⁹¹Mo in the p1/2–g9/2 shell model with a surface delta force, spin 9/2

⁹¹Mo is modelled as four protons and eleven neutrons outside an inert ⁷⁶Sr core, in the finite basis of the orbits 1p1/2 and 0g9/2 at ε = 0 and 0.9 MeV. They interact only through the surface delta force −4πA δ(Ω₁₂), with all radial integrals set to 1 and A = 0.15 MeV for pairs of isospin 0 and 0.2 MeV for isospin 1. Bound E, the lowest of the 50 levels with spin I = 9/2 and either parity.

Bounds are rounded outwards (lower ones down, upper ones up). Gaps come from the printed numbers.

Diagonal elements of the interaction V, in MeV:
p1/2–p1/2, J = 0, 1: −0.20, −0.15
p1/2–g9/2, J = 4, 5: −0.30, −0.16 (T = 0) and 0, −0.18 (T = 1)
g9/2–g9/2, J = 0…9: −1.00, −0.39, −0.24, −0.17, −0.13, −0.14, −0.07, −0.15, −0.04, −0.27
Between J = 0 pairs in p1/2, g9/2, V ≈ [−0.20, −0.45; −0.45, −1.00].

Average over all determinants of protons (p1/2)² (g9/2)², neutrons (p1/2)² (g9/2)⁹. Pair counts times means of the unrounded V, isospin 0 then 1, are 3·(−0.150) + 3·(−0.200) for p1/2–p1/2, 11·(−0.225) + 33·(−0.100) for p1/2–g9/2 and 9.9·(−0.205) + 45.1·(−0.111) for g9/2–g9/2. With Σε = 9.9, this centroid, taken without regard to spin, is −3.96.

H is the sum over 105 pairs of V + (ε₁ + ε₂)/14, whose lowest eigenvalues, with their (J, T), are at least −1.095 (0⁺, 1), −0.388 (1⁺, 0), −0.236 (4⁻, 0) and −0.144 (9⁺, 0). So E ≥ 105·(−1.095) ≥ −114.98. By Sasaki's bound one pair state holds at most (15 − 1)/2 = 7 pairs, so filling the multiplets gives E ≥ 21·(−1.095) + 21·(−0.388) + 63·(−0.236) ≥ −46.02.

Minimizing ⟨H⟩ over two-body density matrices that obey necessary conditions gives a lower bound. Coupled to good angular momentum, the matrix has 18 entries, with ⟨I²⟩ = 99/4 (which fixes the spin only on average) and ⟨T²⟩ ≥ 63/4. D, Q and G require ⟨O†O⟩ ≥ 0 for O = aa, a†a† and a†a, and T1 and T2 require ⟨O†O + OO†⟩ ≥ 0 for a†a†a† and a†a†a, in blocks labelled by the rank, parity and isospin of O. Where a row's optimum clearly violates a block not yet imposed, one is named. The last row gives up isospin averaging, to fix exactly Z = 4 valence protons.
conditions | blocks, largest size | E ≥ | gap | violated eigenvalue | time
D | 14, 2 | −65.66 | 5265% | G(1⁺, 0): −23 | 20 ms
DQ | 28, 2 | −21.58 | 1432% | G(1⁺, 0): −3.0 | 30 ms
DG | 38, 2 | −6.88 | 154% | Q(1⁺, 0): −0.16 | 40 ms
DQG | 52, 2 | −6.26 | 100% | T2(11/2⁺, 1/2): −0.15 | 40 ms
+T1 | 93, 5 | −6.26 | 100% | T2(11/2⁺, 1/2): −0.15 | 0.1 s
+T2 | 140, 16 | −5.60 | 43% | – | 0.3 s
+sharp Z | 156, 32 | −5.22 | 9.6% | – | 1 s
From above, diagonalization in the better parity sector (162 states, 90 ms) gives −5.11. So −5.22 ≤ E ≤ −5.11 MeV, with the lower bound from the +sharp Z row, whose own certificate isn't printed. Gaps to that upper bound are shares of 1.15 MeV, the trial state's gain below the centroid.

In the trial state, the DQG certificate's squares make up its gap of 1.15 MeV (G 58%, Q 42%). Of its 24 G blocks, these matter most. Listed, from unrounded values, are the lowest eigenvalue at the DQ optimum, the MeV lost if the block is dropped, its squares' value in the trial state, and the main transitions in its leading square.
block | eigenvalue | loss | value | transitions
(9⁺, 0) | −0.87 | 0.27 | 0.18 | 100% g9/2→g9/2
(3⁺, 0) | −1.34 | 0.19 | 0.02 | 100% g9/2→g9/2
(5⁺, 0) | −1.14 | 0.13 | 0.23 | 100% g9/2→g9/2
(5⁻, 0) | −1.65 | 0.11 | 0.05 | 84% g9/2→p1/2, 16% p1/2→g9/2
(1⁺, 0) | −2.96 | 0.096 | 0.02 | 67% p1/2→p1/2, 33% g9/2→g9/2
(1⁺, 1) | −0.70 | 0.014 | 0.15 | 76% p1/2→p1/2, 24% g9/2→g9/2

The orbits' occupations (uncertified), and the number of pairs in the fullest J = 0 isotriplet:
optimum | p1/2 | g9/2 | pairs
DQ | 2.31 | 12.69 | 19.76
DQG | 3.66 | 11.34 | 3.19
+T1 | 3.64 | 11.36 | 3.19
+T2 | 3.69 | 11.31 | 3.09
diagonalization | 3.76 | 11.24 | 2.96

With ⟨H⟩ ≤ −5.1 (just above the upper bound) added, the last rung proves that the lowest state has, on average, 3.29 to 3.98 nucleons in p1/2 and 11.02 to 11.71 in g9/2.